Counting the levels of a Cornell potential with a Gaussian contact term for bottom–charm mesons

In the continuum in three dimensions, H = −0.4∇² + V(r), in GeV and GeV⁻¹, for a reduced mass of 1.25, with V(r) = −0.5/r + 0.18r + 0.2e^(−r²). For E = 2, 1.6 and 1.2, limit the number N(ℓ) of levels below E with angular momentum ℓ, and the total Σ(2ℓ + 1)N(ℓ).

Limits and their constants are rounded outwards to the digits shown (lower ones down, upper ones up), before being turned into whole counts. The tables' limits and the percentages come from the printed numbers.

In t = ln r, N(ℓ) counts the levels of −d²/dt² − q below −λ², where λ = ℓ + ½ and q = r²(E − V)/0.4. At E = 2, q = 1.25r + 5r² − 0.45r³ − 0.5r²e^(−r²), which peaks at r ≈ 7.5 and vanishes at 11.4. As q ≤ 100.79 ≤ 10.5², only ℓ ≤ 9 can count (Hardy). Each nodal interval needs its own share of ∫q₊^p dt, where q₊ = max(q, 0) (Bargmann for p = 1, otherwise Glaser–Martin–Grosse–Thirring):
∫q₊ dt ≈ 116.67, times 1/2, gives N ≤ 58.34/λ
∫q₊² dt ≈ 7874.7, times 3/16, gives N ≤ 1477/λ³
∫q₊⁴ dt ≈ 5.5075×10⁷, times 945/8192, gives N ≤ 6354000/λ⁷
∫√q₊ dt ≈ 18.593, times 2/π, gives N ≤ 11.84, as V is monotonic (Calogero–Cohn)
Solvable wells in t, with y ∝ r^b, give both limits. Morse's c + A(2y − y²) has ⌈(√A − √(λ² − c))/|b| − ½⌉ levels. A negative count means none. Interval arithmetic proves:
(a) Aimed at ℓ = 0, y = (r/7.5)² allows q ≥ 100(2y − y²), so N ≥ ⌈4.500 − λ/2⌉.
(b) Aimed at ℓ = 0, y = (r/7.5)^(3/2) allows q ≤ 0.01 + 110(2y − y²), so N ≤ ⌈6.493 − 2√(λ² − 0.01)/3⌉.
The table has the three integral limits that depend on λ, which are to be rounded down, and the lettered ones, which are to be rounded up. Then come the range that all the limits prove, Calogero and Cohn's included, and the true N from a validated node count.
ℓ | p=1 | p=2 | p=4 | (a) | (b) | proved | N
0 | 116.7 | 11900 | 814000000 | 4.25 | 6.17 | 5–7 | 6
1 | 38.9 | 438 | 372000 | 3.75 | 5.50 | 4–6 | 5
2 | 23.4 | 94.6 | 10500 | 3.25 | 4.83 | 4–5 | 4
3 | 16.7 | 34.5 | 988 | 2.75 | 4.17 | 3–5 | 4
4 | 12.97 | 16.3 | 171 | 2.25 | 3.50 | 3–4 | 3
5 | 10.7 | 8.88 | 41.8 | 1.75 | 2.83 | 2–3 | 3
6 | 8.98 | 5.38 | 12.97 | 1.25 | 2.17 | 2–3 | 2
7 | 7.78 | 3.51 | 4.77 | 0.75 | 1.50 | 1–2 | 1
8 | 6.87 | 2.41 | 1.99 | 0.25 | 0.83 | 1 | 1
9 | 6.15 | 1.73 | 0.91 | −0.25 | 0.17 | 0 | 0
The total, 187, is bracketed by 5 + 12 + 20 + 21 + 27 + 22 + 26 + 15 + 17 = 165 and 7 + 18 + 25 + 35 + 36 + 33 + 39 + 30 + 17 = 240. For ℓ ≤ 9, Bargmann alone allows 1100, and all the integrals 490. Numerically, as λ rises from ½, N drops at λ ≈ 0.51, 2.22, 3.99, 5.74, 7.47 and 9.19. These have Σλ ≈ 29.12 and Σλ³ ≈ 1457, which are 50% and 99% of their Lieb–Thirring limits, 58.34 and 1477.

At E = 1.6, q = 1.25r + 4r² − 0.45r³ − 0.5r²e^(−r²), which peaks at r ≈ 6.1 and vanishes at 9.19. As q ≤ 54.33 ≤ 7.5², only ℓ ≤ 6 can count. The integrals are about 63.727, 2311.0, 4691700 and 13.981, so N ≤ 31.87/λ, 433.4/λ³, 541300/λ⁷ and 8.91.
(a) Aimed at ℓ = 0, y = (r/6.1)² allows q ≥ 54(2y − y²), so N ≥ ⌈3.174 − λ/2⌉.
(b) Aimed at ℓ = 0, y = (r/6.1)^(3/2) allows q ≤ 0.01 + 55(2y − y²), so N ≤ ⌈4.445 − 2√(λ² − 0.01)/3⌉.
ℓ | p=1 | p=2 | p=4 | (a) | (b) | proved | N
0 | 63.8 | 3470 | 69300000 | 2.92 | 4.12 | 3–5 | 4
1 | 21.3 | 129 | 31700 | 2.42 | 3.45 | 3–4 | 3
2 | 12.8 | 27.8 | 887 | 1.92 | 2.78 | 2–3 | 3
3 | 9.11 | 10.2 | 84.2 | 1.42 | 2.12 | 2–3 | 2
4 | 7.09 | 4.76 | 14.5 | 0.92 | 1.45 | 1–2 | 2
5 | 5.80 | 2.61 | 3.56 | 0.42 | 0.78 | 1 | 1
6 | 4.91 | 1.58 | 1.11 | −0.08 | 0.12 | 0–1 | 1
The total, 84, is bracketed by 3 + 9 + 10 + 14 + 9 + 11 = 56 and 5 + 12 + 15 + 21 + 18 + 11 + 13 = 95.

At E = 1.2, q = 1.25r + 3r² − 0.45r³ − 0.5r²e^(−r²), which peaks at r ≈ 4.6 and vanishes at 7.06. As q ≤ 25.44 ≤ 5.5², only ℓ ≤ 4 can count. The integrals are about 30.556, 515.91, 229380 and 9.9470, so N ≤ 15.28/λ, 96.74/λ³, 26470/λ⁷ and 6.34.
(a) Aimed at ℓ = 3, y = (r/4.6)² allows q ≥ −0.59 + 26(2y − y²), so N ≥ ⌈2.049 − √(λ² + 0.59)/2⌉.
(b) Aimed at ℓ = 0, y = (r/4.8)² allows q ≥ 25(2y − y²), so N ≥ ⌈2.000 − λ/2⌉.
(c) Aimed at ℓ = 0, y = (r/4.6)^(3/2) allows q ≤ 0.02 + 26(2y − y²), so N ≤ ⌈2.900 − 2√(λ² − 0.02)/3⌉.
ℓ | p=1 | p=2 | p=4 | (a) | (b) | (c) | proved | N
0 | 30.6 | 774 | 3390000 | 1.59 | 1.75 | 2.59 | 2–3 | 3
1 | 10.2 | 28.7 | 1550 | 1.20 | 1.25 | 1.91 | 2 | 2
2 | 6.12 | 6.20 | 43.4 | 0.74 | 0.75 | 1.24 | 1–2 | 2
3 | 4.37 | 2.26 | 4.12 | 0.25 | 0.25 | 0.57 | 1 | 1
4 | 3.40 | 1.07 | 0.71 | −0.24 | −0.25 | −0.09 | 0 | 0
The total, 26, is bracketed by 2 + 6 + 5 + 7 = 20 and 3 + 6 + 10 + 7 = 26.